A particle in a polyomino of 13 squares with three partitions

· · A · ·
· B C D ·
E F G H ·
I J K L M

A to M are unit squares. Walls of zero thickness stand between B and F, between D and H and between H and L. Bound the lowest eigenvalue λ of the continuum −∇² in the lettered region, with ψ = 0 on its walls. Where is the coarse lower bound's slack?

Bounds are rounded outwards (lower ones down, upper ones up). Gaps come from the printed bounds.

Enlarging the region lowers λ, so the enclosing 5×4 box gives λ ≥ π²(1/25 + 1/16) ≥ 1.011. Rounding it into a disc of the same area 13 also lowers it (Faber–Krahn), so λ ≥ 2.4048²π/13 ≥ 1.397. Along a wall-to-wall chord of length ℓ, the kinetic energy is at least π²/ℓ² per unit probability. Summed over the axis-parallel chords through a point, 1/ℓ² is 1/25 + 1/16 = 41/400 in K; 1/16 + 1/16 = 1/8 in G; 1/16 + 1/9 = 25/144 in C; 1/25 + 1/4 = 29/100 in I and J; 1/16 + 1/4 = 5/16 in E and F; 1/25 + 1 = 26/25 in L and M; and no less in A, B, D and H. So λ ≥ 41π²/400 ≥ 1.011.

The inscribed 3×2 rectangle EFGIJK gives λ ≤ 13π²/36 ≤ 3.565. A better trial state mixes the normalized ground states of four rectangles, each extended by zero: u₁ on EFGIJK (3×2, level 3.565), u₂ on IJKLM (5×1, level 10.27), u₃ on ACGK (1×4, level 10.49) and u₄ on EFGH (4×1, level 10.49). Where they overlap, (∫uᵢuⱼ, ∫∇uᵢ·∇uⱼ) is (0.439, 1.26) for u₁u₂; (0.214, 0.369) for u₁u₃; (0.534, 1.65) for u₁u₄; (0.135, 0.138) for u₂u₃; (0.335, 0.415) for u₃u₄. These are rounded to the safe side, and ψ = 50u₁ + 2u₂ + 3u₃ + 2u₄ has ∫ψ² ≥ 2781.44 and ∫|∇ψ|² ≤ 9789.286, so λ ≤ 3.520.

Hersch's method gives each shared edge its own number p, and adds p∫ψ² over that edge to the energy on one side and −p∫ψ² on the other, which changes nothing in total. Each square then separates into intervals with these Robin coefficients at their ends (∞ at walls), and λ is at least the lowest square's level. The table gives each interval's two coefficients and its ground state, with rounded constants and coordinates measured within the square, and adds up the exact levels, each rounded down.

square | x ends: ground state | y ends: ground state | level ≥
A | (∞, ∞): sin(πx) | (−2.6, ∞): sinh(2.57(1−y)) | 9.869 − 6.604 = 3.265
B | (∞, −2.6): sinh(2.57x) | (∞, ∞): sin(πy) | −6.604 + 9.869 = 3.265
C | (2.6, 2.6): cos(1.89x − 0.94) | (−1, 2.6): sinh(0.813(1−y) + 0.32) | 3.558 − 0.662 = 2.896
D | (−2.6, ∞): sinh(2.57(1−x)) | (∞, ∞): sin(πy) | −6.604 + 9.869 = 3.265
E | (∞, −0.8): sin(0.759x) | (0, ∞): cos(πy/2) | 0.576 + 2.467 = 3.043
F | (0.8, −0.4): sin(0.266x + 0.32) | (0.2, ∞): sin(1.69(1−y)) | 0.070 + 2.851 = 2.921
G | (0.4, 2.6): sin(1.37(1−x) + 0.48) | (0.2, 1): cos(0.990y − 0.20) | 1.876 + 0.979 = 2.855
H | (−2.6, ∞): sinh(2.57(1−x)) | (∞, ∞): sin(πy) | −6.604 + 9.869 = 3.265
I | (∞, −0.8): sin(0.759x) | (∞, 0): sin(πy/2) | 0.576 + 2.467 = 3.043
J | (0.8, 0.2): cos(0.926x − 0.71) | (∞, −0.2): sin(1.43y) | 0.856 + 2.050 = 2.906
K | (−0.2, 2.6): sin(1.01(1−x) + 0.37) | (∞, −0.2): sin(1.43y) | 1.010 + 2.050 = 3.060
L | (−2.6, 2.6): exp(−2.6x) | (∞, ∞): sin(πy) | −6.760 + 9.869 = 3.109
M | (−2.6, ∞): sinh(2.57(1−x)) | (∞, ∞): sin(πy) | −6.604 + 9.869 = 3.265

Hence λ ≥ 2.855, set by G. Subdividing tightens this. Each row below uses the optimal p on its grid for the lower bound, and Rayleigh–Ritz with piecewise biquadratic functions for the upper one. Graded parts grow as 1:3:5:… from both ends.

parts per side | numbers p | functions | lower | upper | gap/upper | time
1 | 14 | 29 | 2.940 | 3.314 | 11% | 6 ms
2 equal | 80 | 161 | 3.008 | 3.264 | 7.8% | 20 ms
4 equal | 368 | 737 | 3.099 | 3.237 | 4.3% | 40 ms
8 equal | 1568 | 3137 | 3.152 | 3.223 | 2.2% | 0.2 s
8 graded | 1568 | 3137 | 3.183 | 3.213 | 0.93% | 0.2 s
16 graded | 6464 | 12929 | 3.2008 | 3.2100 | 0.29% | 0.8 s

The certificate's 2.855 closes 80% of the gap between Faber–Krahn's 1.397 and the upper bound 3.2100.

With undivided squares, the best p makes all 13 levels equal, and their Lagrange multipliers act as probabilities. On the best trial state the 13 inequalities have a total slack of 3.2100 − 2.940 ≈ 0.27. The shares, uncertified, are:

square | multiplier | trial probability | slack
F | 22.3% | 25.9% | 12.0%
J | 19.2% | 23.9% | 1.1%
G | 27.5% | 20.8% | 54.3%
K | 13.1% | 13.7% | 11.3%
E | 4.1% | 6.1% | 0.1%
I | 4.2% | 6.0% | 0.2%
C | 6.4% | 2.2% | 9.4%
H | 1.4% | 0.7% | 4.1%
L | 0.6% | 0.4% | 3.7%
B | 0.5% | 0.1% | 2.3%
D | 0.5% | 0.1% | 1.4%
the other two together | 0.2% | 0.1% | 0.1%